The Hartree–Fock weight in SH, from energy moments

SH has a bond of 1.35 Å, with z pointing from S to H. Ĥ is the Coulomb Hamiltonian of 7 electrons (10 more are frozen) in 9 orbitals: 4σ² 5σ² 2π³ of Hartree–Fock (ROHF) in cc-pVTZ, and the 5 virtual combinations with the largest summed exchange integrals with them. Its rounded integrals define a finite-basis problem, not the continuum one. Energies are in mEh, with totals counted from E(ROHF) = −398.099 Eh. The spin-averaged Fock levels are 4σ −937 (82% on S), 5σ −540 (68% on S), 2π −390/−219, 6σ 657, 3π 878/880 and 1δ 888/889. Percentages are uncertified weights of orbitals on atoms and, below, of vectors in excitations i → a of the ROHF determinant (only the largest are listed).

ψ is the lowest of 1512 ²B₂ states (in C₂v), with energy E₀. Bound w = |⟨Φ|ψ⟩|², for the ROHF determinant Φ, from its Lanczos coefficients a_k (diagonal) and b_k, which encode its energy moments, and a sharp floor under the second level. Bounds are rounded outwards. Widths are taken from the printed bounds; other table entries, intermediate steps and diagnostics use unrounded values.

As exceptions, (V/D)², the share of the variance and the share of the slack come from the printed numbers.

The second ²B₂ level (89% 5σ → 6σ), rounded down, is β = 657. A verified Cholesky factorization of Ĥ − β plus a rank-one term proves that only ψ lies below it (this step needs the whole matrix, and is not timed below). So w is Φ's whole weight below 657. These are the heaviest excitations in ψ, each with the norm V and mean energy D of its part of ĤΦ, and the first-order weight (V/D)² (all uncertified):
excitation | coupling V | energy D | (V/D)² | weight in ψ
4σ → 1δ | 127 | 1559 | 0.0066 | 0.0058
2π² → 1δ² | 155 | 1935 | 0.0064 | 0.0048
5σ 2π → 6σ 3π | 154 | 1950 | 0.0062 | 0.0044
5σ² → 6σ² | 125 | 1675 | 0.0056 | 0.0044
5σ 2π → 3π 1δ | 153 | 2065 | 0.0055 | 0.0042

Their V² make up 64% of the variance, b₁² = 402.10². With a₁ = 0, Cantelli's inequality gives w ≥ 657²/(657² + 402.10²) ≈ 0.727. Next, a₂ = 2157.18, so the Ritz values are 1078.59 ∓ √(1078.59² + 402.10²) = −72.51 and 2229.69. As E₀ is below the first, averaging (Ĥ − 2229.69)² in Φ gives w ≤ (402.10² + 2229.69²)/2302.20² ≈ 0.969 (Gauss). For the other side, the pivots of the Lanczos matrix minus β start from d₁ = −657, with d₂ = 2157.18 − 657 + 402.10²/657 = 1746.3. Closing the chain with a* = β + b₂²/d₂ = 657 + 637.12²/1746.3 = 889.4 makes β an eigenvalue, with the levels −88.3, 657 and 2478 (Gauss–Radau) and the lowest eigenvector (1, −0.2197, 0.1431). No spectrum with these moments has less weight below β (Chebyshev–Markov–Stieltjes), so w ≥ 1/(1 + 0.2197² + 0.1431²) ≈ 0.935.

Repeating this for 7 steps (14 ms to find a_k and b_k), the lowest levels also enclose E₀ (Lehmann, Ritz). The last column uses the uncertified w = 0.96200:
k | a_k | b_k | d_k | a* | E₀ ≥ | E₀ ≤ | w ≥ | w ≤ | width/(1 − w)
1 | 0 | 402 | −657 | 411 | −246.1 | 0 | 0.727 | 1 | 7.2
2 | 2157 | 637 | 1746 | 889 | −88.4 | −72.5 | 0.935 | 0.969 | 0.89
3 | 3324 | 1253 | 2435 | 1302 | −78.7 | −76.4 | 0.9580 | 0.9640 | 0.16
4 | 3129 | 1452 | 1827 | 1810 | −77.67 | −77.17 | 0.9608 | 0.9626 | 0.047
5 | 4139 | 1547 | 2328 | 1684 | −77.44 | −77.33 | 0.96172 | 0.96216 | 0.012
6 | 4143 | 1658 | 2459 | 1775 | −77.390 | −77.366 | 0.96194 | 0.96206 | 0.0032
7 | 3801 | 1673 | 2026 | 2038 | −77.3802 | −77.3743 | 0.961988 | 0.962022 | 0.00089

At k = 3, 67% of the slack is in the lower bound, whose spectrum puts 0.010 at 657. The true second level has 0.00013, and the heaviest excited levels have 0.0028 at 1528 (26% 4σ 5σ → 2π 3π), 0.0054 at 2013 (36% 5σ 2π → 6σ 3π) and 0.0034 at 2145 (32% 5σ² → 3π²), uncertified. Lowering β to 290 or 69 would leave w ≥ 0.946 or 0.879. Knowing E₀ = −77.38 would give Eckart's w ≥ 657/734.38 ≈ 0.894, and Gordon's w ≤ 1/(1 + (77.38/402.10)²) ≈ 0.965, and then [0.9580, 0.9626] at k = 2, [0.96141, 0.96210] at k = 3 and [0.96187, 0.96203] at k = 4.

Varying S–H, with new orbitals each time:
S–H | b₁ | a₂ | b₂ | β | w ≥ (Cantelli) | w at k = 2 | w later | heaviest excitation
1.20 Å | 412 | 2319 | 662 | 792 | 0.787 | [0.946, 0.972] | [0.9624, 0.9671] at k = 3 | 0.51% 2π² → 1δ²
1.35 Å | 402 | 2157 | 637 | 657 | 0.727 | [0.935, 0.969] | [0.9608, 0.9626] at k = 4 | 0.58% 4σ → 1δ
1.60 Å | 392 | 2005 | 647 | 455 | 0.574 | [0.903, 0.966] | [0.9536, 0.9576] at k = 4 | 0.86% 5σ² → 6σ²
1.80 Å | 387 | 1932 | 674 | 339 | 0.434 | [0.861, 0.965] | [0.9487, 0.9516] at k = 5 | 1.4% 5σ² → 6σ²
2.20 Å | 382 | 1836 | 735 | 182 | 0.185 | [0.709, 0.962] | [0.9294, 0.9330] at k = 7 | 3.0% 5σ² → 6σ²